A one-dimensional cluster A₃B₃ with contact forces

The real line holds three bosons A of mass 1 and three bosons B of mass 1. H = Σpᵢ²/2mᵢ + Σgᵢⱼδ(xᵢ − xⱼ) over 15 pairs (ħ = 1), where g(AA) = −1, g(AB) = −2 and g(BB) = −1. Is A₃B₃ stable, and where is the bottom E of its spectrum?

Decimal bounds, including those on the margin of stability, are rounded outwards (lower ones down, upper ones up). Percentages come from the printed bounds.

A pair of reduced mass μ has the cusp exp(−κ|x|), with κ = −μg: κ(AA) = 1 × 1/2 = 1/2, κ(AB) = 2 × 1/2 = 1 and κ(BB) = 1 × 1/2 = 1/2. So A₂ is bound at −½ × 1/2 × 1 = −1/4, AB is bound at −½ × 1 × 2 = −1 and B₂ is bound at −½ × 1/2 × 1 = −1/4.

Hall–Post: the internal kinetic energy is the sum of the pairs' relative ones with weights (mᵢ + mⱼ)/6, and each weight divides that pair's energy. That gives E ≥ −3 × (1/4)/(1/3) − 9 × 1/(1/3) − 3 × (1/4)/(1/3) = −63/2 = −31.5000.

Barta: E is at least the least Hψ/ψ of any positive ψ. The product ψ of the 15 cusps cancels every δ, and decays in each gap at the rate a = Σκ of the pairs spanning it. With vᵢ = −∂ᵢ ln ψ/mᵢ, the ten orderings up to reflection have
ordering | a | v | Hψ/ψ = −Σ½mv² | probability
AAABBB | 4, 7, 9, 7, 4 | −4, −3, −2, 2, 3, 4 | −29 | 7/107
AABABB | 4, 7, 7, 7, 4 | −4, −3, 0, 0, 3, 4 | −25 | 9/107
AABBAB | 4, 7, 7, 6, 4 | −4, −3, 0, 1, 2, 4 | −23 | 21/214
AABBBA | 4, 7, 7, 6, 4 | −4, −3, 0, 1, 2, 4 | −23 | 21/214
ABAABB | 4, 6, 7, 7, 4 | −4, −2, −1, 0, 3, 4 | −23 | 21/214
ABABAB | 4, 6, 7, 6, 4 | −4, −2, −1, 1, 2, 4 | −21 | 49/428
ABABBA | 4, 6, 7, 6, 4 | −4, −2, −1, 1, 2, 4 | −21 | 49/428
ABBAAB | 4, 6, 7, 6, 4 | −4, −2, −1, 1, 2, 4 | −21 | 49/428
BAAABB | 4, 6, 7, 7, 4 | −4, −2, −1, 0, 3, 4 | −23 | 21/214
BAABAB | 4, 6, 7, 6, 4 | −4, −2, −1, 1, 2, 4 | −21 | 49/428
The least value, in AAABBB, proves E ≥ −29. The probabilities go as 1/Πa, and averaging gives E ≤ −2423/107 ≤ −22.6448.

The v need not be a gradient. Squaring ∂ᵢ + mᵢvᵢ proves E ≥ −max Σ½mv² whenever the separation speeds of two neighbours, before and after their exchange, add up to at least −2g: 2 for AA, 4 for AB and 2 for BB. The optimum rounds to this, with v reversed and negated in mirror images.
ordering | v | Σ½mv²
AAABBB | −3.63, −2.63, −1.63, 1.63, 2.63, 3.63 | 22.7507
AABABB | −3.82, −2.82, −0.37, 0.37, 2.82, 3.82 | 22.6817
AABBAB | −3.89, −2.89, −0.26, 0.74, 2.29, 4.02 | 22.75195
AABBBA | −3.91, −2.91, −0.11, 0.89, 1.89, 4.16 | 22.71905
ABAABB | −4.02, −2.29, −0.74, 0.26, 2.89, 3.89 | 22.75195
ABABAB | −4.1, −2.25, −0.88, 0.89, 2.26, 4.11 | 22.71935
ABABBA | −4.15, −2.16, −0.96, 1.04, 2.04, 4.19 | 22.8045
ABBAAB | −4.12, −2.11, −1.11, 1.12, 2.12, 4.13 | 22.73215
BAAABB | −4.16, −1.89, −0.89, 0.11, 2.91, 3.91 | 22.71905
BAABAB | −4.19, −2.04, −1.04, 0.96, 2.16, 4.15 | 22.8045
In ABABAB, for instance, AB has 1.85 + 2.15 = 4 with BAABAB, BA has 1.37 + 2.63 = 4 with AABBAB, AB has 1.77 + 2.23 = 4 with ABBAAB, BA has 1.37 + 2.63 = 4 with ABAABB and AB has 1.85 + 2.15 = 4 with ABABBA. Hence E ≥ −22.8045.

For an upper bound, let the rate in a gap depend freely on the two groups that it separates: a = 4 for A–A₂B₃, 4 for B–A₃B₂, 6.8 for A₂–AB₃, 6.1 for AB–A₂B₂, 6.8 for B₂–A₃B, 8.5 for A₃–B₃ and 7.1 for A₂B–AB₂.
ordering | probability, rounded to sum to 1 | v | Σ½mv² | contacts Σga
AAABBB | 0.0741 | −4, −2.8, −1.7, 1.7, 2.8, 4 | 26.73 | −4 − 6.8 − 17 − 6.8 − 4 = −38.6
AABABB | 0.0887 | −4, −2.8, −0.3, 0.3, 2.8, 4 | 23.93 | −4 − 13.6 − 14.2 − 13.6 − 4 = −49.4
AABBAB | 0.0990 | −4, −2.8, −0.3, 1, 2.1, 4 | 22.67 | −4 − 13.6 − 7.1 − 12.2 − 8 = −44.9
AABBBA | 0.0990 | −4, −2.8, −0.3, 1, 2.1, 4 | 22.67 | −4 − 13.6 − 7.1 − 6.1 − 8 = −38.8
ABAABB | 0.0990 | −4, −2.1, −1, 0.3, 2.8, 4 | 22.67 | −8 − 12.2 − 7.1 − 13.6 − 4 = −44.9
ABABAB | 0.1103 | −4, −2.1, −1, 1, 2.1, 4 | 21.41 | −8 − 12.2 − 14.2 − 12.2 − 8 = −54.6
ABABBA | 0.1103 | −4, −2.1, −1, 1, 2.1, 4 | 21.41 | −8 − 12.2 − 14.2 − 6.1 − 8 = −48.5
ABBAAB | 0.1103 | −4, −2.1, −1, 1, 2.1, 4 | 21.41 | −8 − 6.1 − 14.2 − 6.1 − 8 = −42.4
BAAABB | 0.0990 | −4, −2.1, −1, 0.3, 2.8, 4 | 22.67 | −8 − 6.1 − 7.1 − 13.6 − 4 = −38.8
BAABAB | 0.1103 | −4, −2.1, −1, 1, 2.1, 4 | 21.41 | −8 − 6.1 − 14.2 − 12.2 − 8 = −48.5
The unrounded entries give E ≤ −22.6866, and sums of 3, 8 and 24 such functions, which lack in–out correlation between identical particles, give −22.6949, −22.7031 and −22.7049 (1.0 s).

Against E ≤ −22.7049, relative gaps are 39% for Hall–Post, 28% for Barta and 0.17% for the unrounded v, whose bound is −22.7442 (40 ms). Uncertified, the optimum's multipliers (and the trial state) give probability 0.106 (0.110) to ABBAAB, 0.107 (0.110) to ABABAB and 0.105 (0.109) to ABABBA, the trial state's three likeliest orderings, while ⟨δ⟩ is 1.75 (1.77) for AA, 1.94 (1.93) for AB and 1.75 (1.77) for BB.

The same bound on the fragments gives thresholds of at least −13.0672 for A + A₂B₃, at least −13.0672 for B + A₃B₂, at least −8.0835 for AB + A₂B₂, at least −6.1100 for A₂ + AB₃, at least −6.1100 for B₂ + A₃B, at least −5.7456 for A₂B + AB₂ and −2 for A₃ + B₃. So A₃B₃ is stable, by at least 9.6377, or about 42% of |E|.